Nine particles with a Yukawa potential: the lowest level of each permutation symmetry

Nine particles of equal mass move in the three-dimensional continuum at zero total momentum, with H = Σpᵢ²/2m + Σv(rᵢⱼ) over 36 pairs and v(r) = −exp(−0.2r)/r. Units are ħ = m = 1. Functions of their positions are sorted by Young diagrams, from the symmetric [9] to the antisymmetric [1,1,1,1,1,1,1,1,1]. Bound the bottom E of the spectrum for each diagram with at most four rows. Which orderings follow?

Bounds are rounded outwards (lower ones down, upper ones up). Gaps come from the printed numbers.

Pairs. At zero total momentum H is the sum over pairs of ap² + v with a = 2/9 (Hall–Post), so an even pair is above that operator's lowest even level, and an odd pair above its lowest odd one (0 if there is none). These are at least −0.9377 and −0.1201. On average, even pairs outnumber odd ones by the diagram's content, Σ(column − row).
Stars. H is also half the sum, over each choice of a central particle, of the others moving independently around it in ap² + v with a = 1/8 (Lévy-Leblond). They must fill its levels as if each column of the diagram were one kind of fermion. Let Fₙ be the sum of the lowest n states; labels such as 1p count the levels within a partial wave. A column of length n then contributes [(9 − n)Fₙ + nFₙ₋₁]/2. The lowest states are at or above −1.8073 (1s), −0.3271 (2s) and −0.3230 (1p ×3).
diagram | content | even, odd pairs | pairs: E ≥
[9] | 36 | 36, 0 | −33.76
[8,1] | 27 | 31.5, 4.5 | −30.08
[7,2] | 20 | 28, 8 | −27.22
[7,1,1] | 18 | 27, 9 | −26.40
[6,3] | 15 | 25.5, 10.5 | −25.18
[6,2,1] | 12 | 24, 12 | −23.95
[6,1,1,1] | 9 | 22.5, 13.5 | −22.72
[5,4] | 12 | 24, 12 | −23.95
[5,3,1] | 8 | 22, 14 | −22.32
[5,2,2] | 6 | 21, 15 | −21.50
[5,2,1,1] | 4 | 20, 16 | −20.68
[4,4,1] | 6 | 21, 15 | −21.50
[4,3,2] | 3 | 19.5, 16.5 | −20.27
[4,3,1,1] | 1 | 18.5, 17.5 | −19.45
[4,2,2,1] | −1 | 17.5, 18.5 | −18.64
[3,3,3] | 0 | 18, 18 | −19.05
[3,3,2,1] | −3 | 16.5, 19.5 | −17.82
[3,2,2,2] | −6 | 15, 21 | −16.59
Stars beat pairs for none of these; for [3,2,2,2] they give 5 F₄ + 4 F₃ + 4 F₁ ≥ −30.97.

Upper bounds come from one determinant for each column, a product that has exactly that symmetry because the columns fill nested sets of oscillator orbitals, the lowest being exp(−r²/2s), filled in the order x, y, z, xx, xy, xz, yy, …. With Q quanta, their internal kinetic energy is (Q + 12)/2s, and their potential energy is a sum of Talmi integrals Iₖ, the means of v in the densities r²ᵏ exp(−r²/2s). As v is concave in r², any tangent α + λr² lies above it, and that solvable problem bounds E from the same side (envelope theory). The gap to the best lower bound is relative to the size of the lower bound.
diagram | Q | ⟨V⟩ | s | E ≤ | envelope: E ≤ | gap
[9] | 0 | 36I₀ | 0.177 | −27.63 | −11.47 | 18%
[8,1] | 1 | (63/2)I₀ + (9/2)I₁ | 0.227 | −22.47 | −8.92 | 25%
[7,2] | 2 | (111/4)I₀ + (15/2)I₁ + (3/4)I₂ | 0.287 | −18.40 | −6.93 | 32%
[7,1,1] | 2 | 27I₀ + 9I₁ | 0.29 | −18.18 | −6.93 | 31%
[6,3] | 3 | (99/4)I₀ + 9I₁ + (9/4)I₂ | 0.357 | −15.16 | −5.35 | 40%
[6,2,1] | 3 | (47/2)I₀ + (23/2)I₁ + I₂ | 0.363 | −14.83 | −5.35 | 38%
[6,1,1,1] | 3 | (45/2)I₀ + (27/2)I₁ | 0.368 | −14.57 | −5.35 | 36%
[5,4] | 4 | (45/2)I₀ + 9I₁ + (9/2)I₂ | 0.438 | −12.59 | −4.09 | 47%
[5,3,1] | 4 | (83/4)I₀ + (25/2)I₁ + (11/4)I₂ | 0.449 | −12.17 | −4.09 | 45%
[5,2,2] | 4 | 20I₀ + 14I₁ + 2I₂ | 0.454 | −11.99 | −4.09 | 44%
[5,2,1,1] | 4 | (77/4)I₀ + (31/2)I₁ + (5/4)I₂ | 0.459 | −11.82 | −4.09 | 43%
[4,4,1] | 5 | (75/4)I₀ + 12I₁ + (21/4)I₂ | 0.548 | −10.05 | −3.07 | 53%
[4,3,2] | 5 | (35/2)I₀ + (29/2)I₁ + 4I₂ | 0.558 | −9.78 | −3.07 | 52%
[4,3,1,1] | 5 | (67/4)I₀ + 16I₁ + (13/4)I₂ | 0.564 | −9.63 | −3.07 | 50%
[4,2,2,1] | 5 | 16I₀ + (35/2)I₁ + (5/2)I₂ | 0.571 | −9.47 | −3.07 | 49%
[3,3,3] | 6 | 15I₀ + 15I₁ + 6I₂ | 0.686 | −7.89 | −2.25 | 59%
[3,3,2,1] | 6 | (55/4)I₀ + (35/2)I₁ + (19/4)I₂ | 0.7 | −7.65 | −2.25 | 57%
[3,2,2,2] | 6 | (51/4)I₀ + (39/2)I₁ + (15/4)I₂ | 0.711 | −7.46 | −2.25 | 55%

What follows. The bounds order 30 of the 153 pairs of diagrams, through chains of these steps: [9] is below [7,2], [7,1,1], [6,3], [6,2,1], [6,1,1,1], [5,4], [5,3,1], [5,2,2], [5,2,1,1], [4,4,1], [4,3,2], [4,3,1,1], [4,2,2,1] and [3,3,3]; [8,1] is below [5,3,1], [5,2,2], [5,2,1,1], [4,4,1], [4,3,2], [4,3,1,1], [4,2,2,1], [3,3,3], [3,3,2,1] and [3,2,2,2]; [7,2] and [7,1,1] are below [3,3,2,1] and [3,2,2,2].